A correlation in the Ising antiferromagnet in a field on the martini lattice

The infinite martini lattice has sites A, B, C and D in each cell (x,y). The bonds are A–B, A–C, A–D(0,−1), B–C, B–D(−1,0), C–D and their translates, where a bare letter means cell 0. Each site has a spin + or −, and δᵢⱼ is 1 for equal spins and 0 otherwise, while uᵢ is 1 for + and 0 for −. The Boltzmann weight has a factor (3/5)^δᵢⱼ for each bond and 2^uᵢ for each site. Up to a shift of the energy's zero, that is H = −ΣJσᵢσⱼ − hΣσᵢ with βJ = −0.255 and βh = 0.347. Bound ⟨δᵢⱼ⟩ on sites C and D, averaged over the lattice's symmetries, in any periodic Gibbs state.

Bounds are rounded outwards (lower ones down, upper ones up), and the gaps between them come from the printed numbers.

Averaging over lattice symmetries keeps a state Gibbs. In a Gibbs state any finite set of free sites has Boltzmann probabilities given its boundary (the Dobrushin–Lanford–Ruelle equations), but the boundary's distribution is unknown. So any quantity's average lies between its least and greatest conditional mean, and terms that average to zero by symmetry may be added to it first. The tables give these conditional means, with one boundary state for each distinct row of means, and in each ⟨X⟩ is the wanted average.

Let site 0 = A be free, with the boundary 1 = B, 2 = C, 3 = D(0,−1). Take X = δ₀₃, Y = u₀ and V = (u₁ + u₂)/2. By symmetry ⟨Y⟩ = ⟨V⟩.
boundary | odds +:− | X | Y | V | X + (1/8)(Y − V) | X − (6/23)(Y − V)
+++ | 54:125 | 54/179 | 54/179 | 1 | 0.214 | 0.484
++− | 6:5 | 5/11 | 6/11 | 1 | 0.398 | 145/253
+−+ | 6:5 | 6/11 | 6/11 | 1/2 | 0.551 | 0.534
+−− | 10:3 | 3/13 | 10/13 | 1/2 | 0.264 | 0.161
−−+ | 10:3 | 10/13 | 10/13 | 0 | 0.865 | 0.569
−−− | 250:27 | 27/277 | 250/277 | 0 | 233/1108 | −0.138
X + (1/8)(Y − V) is least at −−−, so ⟨X⟩ ≥ 233/1108. X − (6/23)(Y − V) is greatest at ++−, so ⟨X⟩ ≤ 145/253.

Let site 0 = D be free, with the boundary 1 = A(0,1), 2 = B(1,0), 3 = C. Take X = (δ₀₁ + δ₀₂ + δ₀₃)/3.
boundary | odds +:− | X
+++ | 54:125 | 54/179
++− | 6:5 | 17/33
+−− | 10:3 | 16/39
−−− | 250:27 | 27/277
X is least at −−−, so ⟨X⟩ ≥ 27/277. X is greatest at ++−, so ⟨X⟩ ≤ 17/33.

Let sites 0 = D(0,−1) and 1 = A be free, with the boundary 2 = B(1,−1), 3 = C(0,−1), 4 = B, 5 = C. Take X = δ₀₁, Y = u₁, V = (u₂ + u₃)/2 and W = (δ₀₂ + δ₀₃)/2. By symmetry ⟨Y⟩ = ⟨V⟩ and ⟨X⟩ = ⟨W⟩.
boundary | odds ++:+−:−+:−− | X | Y | V | W | X − (1/13)(Y − V) + (2/11)(X − W) | X − (2/19)(Y − V) − (4/19)(X − W)
++++ | 324:750:750:625 | 0.3875 | 0.4385 | 1 | 0.4385 | 0.421 | 0.457
+++− | 108:90:250:75 | 183/523 | 358/523 | 1 | 198/523 | 0.369 | 0.389
++−− | 540:162:1250:135 | 0.323 | 0.858 | 1 | 0.336 | 0.332 | 0.341
+−++ | 108:250:90:75 | 183/523 | 198/523 | 1/2 | 1/2 | 0.332 | 0.394
+−+− | 12:10:10:3 | 3/7 | 22/35 | 1/2 | 1/2 | 0.406 | 0.430
+−−− | 300:90:250:27 | 327/667 | 550/667 | 1/2 | 1/2 | 0.464 | 0.458
−−++ | 540:1250:162:135 | 0.32343 | 0.33637 | 0 | 0.14231 | 0.33049 | 0.250
−−+− | 300:250:90:27 | 327/667 | 390/667 | 0 | 117/667 | 0.503 | 0.362
−−−− | 2500:750:750:81 | 0.63244 | 0.79637 | 0 | 0.20363 | 0.649 | 0.45834
X − (1/13)(Y − V) + (2/11)(X − W) is least at −−++, so ⟨X⟩ ≥ 0.3304. X − (2/19)(Y − V) − (4/19)(X − W) is greatest at −−−−, so ⟨X⟩ ≤ 0.4584.

Let sites 0 = D(−1,0), 1 = A and 2 = B be free, with the boundary 3 = A(−1,1), 4 = C(−1,0), 5 = C, 6 = D(0,−1). Take X = δ₀₂, Y = u₁, V = (u₂ + u₃ + u₄ + u₅)/4 and W = (δ₀₃ + δ₀₄ + δ₁₆)/3. By symmetry ⟨Y⟩ = ⟨V⟩ and ⟨X⟩ = ⟨W⟩.
boundary | X | Y | V | W | X + (1/22)(Y − V) − (1/9)(X − W) | X − (1/7)(Y − V) − (2/11)(X − W)
++++ | 0.36505 | 0.40273 | 0.89636 | 0.40273 | 0.347 | 0.44242
+++− | 0.3744 | 0.6519 | 0.8810 | 0.3945 | 0.366 | 0.411
++−+ | 0.33933 | 0.60057 | 327/475 | 0.44134 | 0.34667 | 0.370
++−− | 0.345 | 0.807 | 0.679 | 0.311 | 0.347 | 0.321
+−++ | 0.396 | 0.418 | 431/683 | 0.473 | 0.395 | 0.440
+−+− | 0.376 | 0.666 | 0.616 | 0.445 | 0.386 | 0.381
+−−+ | 0.4525 | 0.6115 | 0.4262 | 0.5372 | 0.470 | 0.441
+−−− | 0.440 | 0.814 | 0.416 | 0.395 | 0.453 | 0.375
−−++ | 0.419 | 0.429 | 0.370 | 0.250 | 0.403 | 0.380
−−+− | 0.3775 | 0.6760 | 0.3542 | 0.2100 | 0.374 | 0.301
−−−+ | 0.5442 | 0.6204 | 0.1663 | 0.3309 | 0.541 | 0.441
−−−− | 0.516 | 0.819 | 0.156 | 0.181 | 0.509 | 0.360
X + (1/22)(Y − V) − (1/9)(X − W) is least at ++−+, so ⟨X⟩ ≥ 0.3466. X − (1/7)(Y − V) − (2/11)(X − W) is greatest at ++++, so ⟨X⟩ ≤ 0.4425.

Using every such identity gives a linear program for the boundary states' probabilities. Each row below adds one set of free sites, which replaces any that it contains. Gaps are relative to |⟨δᵢⱼ⟩ − 1/2|, the distance from random states, which is 0.100 at the last row's midpoint.
region added | unknowns | ⟨δᵢⱼ⟩ ≥ | ⟨δᵢⱼ⟩ ≤ | gap | time
each single site | 10 | 0.324 | 0.493 | 169% | 0.01 s
A, B | 10 | 0.371 | 0.443 | 72% | <0.01 s
D(0,−1), A | 16 | 0.376 | 0.443 | 67% | 0.01 s
A, B, C | 14 | 0.385 | 0.443 | 58% | <0.01 s
D(−1,0), A, B | 20 | 0.389 | 0.412 | 23% | 0.01 s
D(−1,0), A, B, C | 10 | 0.392 | 0.409 | 17% | <0.01 s
D(0,−1), A(1,−1), B(1,−1), A, B | 30 | 0.393 | 0.407 | 14% | 0.02 s
D(0,−1), A(1,−1), B(1,−1), A, B, C | 32 | 0.3991 | 0.4008 | 1.7% | 0.03 s
D(0,−1), A(1,−1), B(1,−1), C(1,−1), A, B, C | 20 | 0.3991 | 0.4007 | 1.6% | 0.02 s
A, B, C, D, A(1,0), B(1,0), A(0,1), B(0,1) | 56 | 0.3991 | 0.4006 | 1.5% | 0.1 s

In row 9, the range is [0.3771, 0.4460] from one region and its own symmetries alone, [0.3953, 0.4059] with identities between single sites and [0.3991, 0.4007] with those between pairs. With the weight (3/5)^(δᵢⱼ) changed to w^(δᵢⱼ), row 9 gives [0.1852, 0.2342] at w = 1/4, [0.2920, 0.3078] at w = 2/5, [0.4632, 0.4634] at w = 3/4 and [0.4955, 0.4956] at w = 5/6.